Three lower bounds compared for a hindered plane rotor

A plane rotor has H = −d²/dθ² + V with V = (1/4) cos θ − (1/4) cos 2θ + (1/2) cos 3θ, on 2π-periodic functions and in units of its rotational constant. E₀ is its lowest energy among states odd in θ. Bound E₀ by a solvable potential, by a factorization and by Temple's inequality.

Bounds are rounded outwards (lower ones down, upper ones up). Gaps, percentages and ratios of misses come from the rounded numbers as printed.

Writing ψ = f(θ) sin θ turns H into −∇² + V on f, where ∇²f = f″ + 2f′ cot θ, with weight sin²θ, and V gains the constant 1. With c = cos θ ∈ [−1, 1] and the constant 1 included, V = 2c³ − c²/2 − 5c/4 + 5/4.

Without V, level n is n(n + 2). Since
  V = 2c³ − c²/2 − 5c/4 + 5/4 = (c + 1)[2(c − 5/8)² + 15/32] ≥ 0
min–max gives E₀ ≥ 0.

For real W(θ), integrating ‖f′ + Wf‖² by parts gives H = A†A + U, with A = d/dθ + W and U = V + div W − W², where div W = W′ + 2W cot θ. As A†A ≥ 0, E₀ ≥ inf U, and a number lies under U if the difference can be written with no negative term. With W = (bc² + ac) sin θ, U = b²c⁶ + 2abc⁵ + (a² − b²)c⁴ + (−2ab + 5b + 2)c³ + (−a² + 4a − 1/2)c² − (2b + 5/4)c + 5/4 − a, and inf U is largest near a = 0.277 and b = −0.470. For W = (c/3 − c²/2) sin θ,
  div W = −5c³/2 + 4c²/3 + c − 1/3 and W² = −c⁶/4 + c⁵/3 + 5c⁴/36 − c³/3 + c²/9
  U = c⁶/4 − c⁵/3 − 5c⁴/36 − c³/6 + 13c²/18 − c/4 + 11/12
  U − 13/15 = (5/16)(c − 2/5)² + c²(1 − c)[(c + 1/2)²(1/3 − c/4) + (11/36 − 7c/144)] + c²/48 ≥ 0
so E₀ ≥ 13/15 > 0.866.

Let E₁ be the next level in this sector. Without V, level n is n(n + 2). Since
  V = 2c³ − c²/2 − 5c/4 + 5/4 = (c + 1)[2(c − 5/8)² + 15/32] ≥ 0
min–max gives E₁ ≥ 3. If E₁ ≥ ρ, then (H − E₀)(H − ρ) ≥ 0, so a state of mean energy η < ρ and variance σ² gives Temple's bounds η − σ²/(ρ − η) ≤ E₀ ≤ η.

For f = 1, (H − 5/4)f = 2c³ − c²/2 − 5c/4. Averaging over the normalized measure, ⟨cⁿ⁺²⟩/⟨cⁿ⟩ = (n + 1)/(n + 4) and odd moments vanish, so ⟨c²⟩ = 1/4, ⟨c⁴⟩ = 1/8 and ⟨c⁶⟩ = 5/64. Then
  (f, (H − 5/4)f) = ⟨2c³ − c²/2 − 5c/4⟩ = −1/8
  ‖(H − 5/4)f‖² = ⟨4c⁶ − 2c⁵ − 19c⁴/4 + 5c³/4 + 25c²/16⟩ = 5/16 − 19/32 + 25/64 = 7/64
so η = 5/4 − 1/8 = 9/8 and σ² = 7/64 − (1/8)² = 3/32. Thus E₀ ≥ 9/8 − (3/32)/(3 − 9/8) = 43/40 = 1.075.

So 1.075 ≤ E₀ ≤ 1.125, a gap of 2.4% of the height above the bottom of the well (2.11). Numerically (uncertified) E₀ ≈ 1.1137. On the same scale the lower bounds 0.000, 0.866 and 1.075 miss it by 53%, 12% and 1.8%, and the upper by 0.54%. Here Temple's inequality comes 0.2477/0.0387 ≈ 6.4 times closer than the factorization.